A donor in a prolate valley

The masses along x, y and z are 1, 1 and 10. In effective atomic units H = ½p_x² + ½p_y² + 0.05p_z² − 1/r. Enclose E, the second level with L_z = m = 2 and even parity under z → −z, in the 3D continuum.

Bounds are rounded outwards (lower ones down, upper ones up). Gaps and percentages come from the printed numbers.

Lowering every inverse mass to 0.1 leaves a Coulomb level with n = 4, so E ≥ −1/(2·0.1·4²) ≥ −0.31250.

To prove E ≥ ε, show that H − ε has at most one negative eigenvalue. For a share t of the kinetic energy, write H − ε = [t(p² + λ²)/2 − 1/r] + W. The bracket is diagonal in the Sturmians, which are Coulomb functions with the common exponent λ and ⟨1/r⟩ = 1. Its entries are tλn − 1, with n = radial nodes + ℓ + 1, so only the first few are negative. W is a sum of squares ‖Xψ‖². Projecting each Xψ on a few Sturmians can only lower it, and leaves a finite matrix (Bazley–Fox).

Take t = 0.1, λ = 1.25 and ε = −0.07813, so that W = 0.45(p_x² + p_y²) + 0.000005. Drop the last term, which is positive. Let c₁ to c₉ be ψ's coefficients on (nℓ) = 3d, 4d, 5d, 5g, 6d, 6g, 7d, 7g, 7i. The bracket is nonnegative on all others, and on these it gives
  −0.625c₁² − 0.5c₂² − 0.375c₃² − 0.375c₄² − 0.25c₅² − 0.25c₆² − 0.125c₇² − 0.125c₈² − 0.125c₉².
Projected on n ≤ 6, the term in p_x² + p_y² adds
  1.440(c₁ + (31√6/192)c₂ − 0.03410c₃ + 0.2461c₄ − (√14/56)c₅ + (5√70/448)c₆ − (√14/112)c₇ + 0.03650c₈)²
  + 1.635(c₂ + 0.4656c₃ − (√42/434)c₄ − (8√21/217)c₅ + 0.2361c₆ − (4√21/217)c₇ + 0.09229c₈)²
  + 1.680(c₃ − (√3/54)c₄ + (5√6/36)c₅ − (√30/324)c₆ − (2√6/27)c₇ + 0.1982c₈)²
  + 1.510(c₄ + (6√10/145)c₆ − 0.07904c₈ + 0.4429c₉)²
  + 1.205(c₅ − (√5/45)c₆ + (2/3)c₇ − (√110/90)c₈)²
  + 0.7241(c₆ + (√22/11)c₈ − 0.1209c₉)²
  + 0.5625(c₇)²
  + 0.5625(c₈)²
  + 0.5625(c₉)².
The sum has the diagonal 0.815, 1.36, 1.66, 1.22, 1.20, 0.607, 1.04, 0.677, 0.744. Eliminating c₉ down to c₁ gives the pivots 0.744, 0.666, 0.999, 0.438, 0.655, 0.482, 0.679, 0.138, −1.23. With only one negative pivot, E ≥ −0.07813.

Now every square is projected on n ≤ N + 1 and ℓ ≤ max ℓ + 1. The upper bound is Rayleigh–Ritz's on n ≤ N, with its own λ, and both are checked in interval arithmetic.
N | max ℓ | functions | λ | t | lower | upper | gap/binding | seconds, given λ
4 | 3 | 2 | 1.5 | 0.096 | −0.109 | −0.035 | 1.6 | 0.04
5 | 4 | 4 | 1.3 | 0.097 | −0.082 | −0.0379 | 0.96 | 0.04
7 | 6 | 9 | 1.3 | 0.077 | −0.066 | −0.0426 | 0.51 | 0.04
9 | 8 | 16 | 1 | 0.099 | −0.0498 | −0.0446 | 0.11 | 0.04
12 | 11 | 30 | 0.8 | 0.099 | −0.04625 | −0.04546 | 0.017 | 0.05
16 | 12 | 54 | 1 | 0.091 | −0.04594 | −0.04573 | 0.0046 | 0.05
22 | 14 | 98 | 1 | 0.091 | −0.045855 | −0.045805 | 0.0011 | 0.07
30 | 17 | 168 | 0.8 | 0.099 | −0.0458378 | −0.0458263 | 2.5e-4 | 0.1
42 | 21 | 310 | 0.8 | 0.099 | −0.04583343 | −0.04583279 | 1.4e-5 | 0.2
58 | 26 | 572 | 1 | 0.091 | −0.0458331942 | −0.0458331865 | 1.7e-7 | 0.8
λ and t are only roughly tuned in each row, so a row can do worse than an earlier bound. The binding energy obeys 0.0458331865 ≤ −E ≤ 0.0458331942, and relative gaps use its lower end. The earlier lower bounds fall short of the best upper one by 582% (heaviest mass) and 70% (the worked projection).

At N = 42 and ε = −0.04583343, W = 0.4505(p_x² + p_y²) + 0.0005p_z² + 0.01415343. Without the term in p_x² + p_y², the bound is −0.32; without p_z², the bound is −0.045922.

Keeping only the lowest angular momenta, at N = 42 and the same λ, with t searched afresh:
max ℓ | its weight in ψ at N = 58 (uncertified) | lower | upper
2 | 0.5084 | none found | −0.0358
4 | 0.2470 | none found | −0.0399
6 | 0.1606 | none found | −0.0430
8 | 0.0602 | −0.0502 | −0.0447
10 | 0.0177 | −0.04662 | −0.04548

The best Ritz function's moments (uncertified) are ⟨1/r⟩ ≈ 0.0917, ⟨x² + y²⟩ ≈ 158, ⟨z²⟩ ≈ 29.6, ⟨p_x² + p_y²⟩ ≈ 0.0742 and ⟨p_z²⟩ ≈ 0.175.

Other levels, bounded the same way:
sector | level | lower | upper | level − E ≥ | ≤
m = 0, even in z | 1 | −0.922393 | −0.922383 | −0.876560 | −0.876549
m = 0, odd in z | 1 | −0.395371 | −0.395356 | −0.349538 | −0.349522
m = 1, even in z | 1 | −0.173774 | −0.173772 | −0.127941 | −0.127938
m = 2, even in z | 1 | −0.069474 | −0.069472 | −0.023641 | −0.023638

Varying the mass along z:
mass along z | binding at least | at most
3 | 0.036632 | 0.036633
7 | 0.042765 | 0.042768
10 | 0.045833 | 0.045834
14 | 0.048786 | 0.048787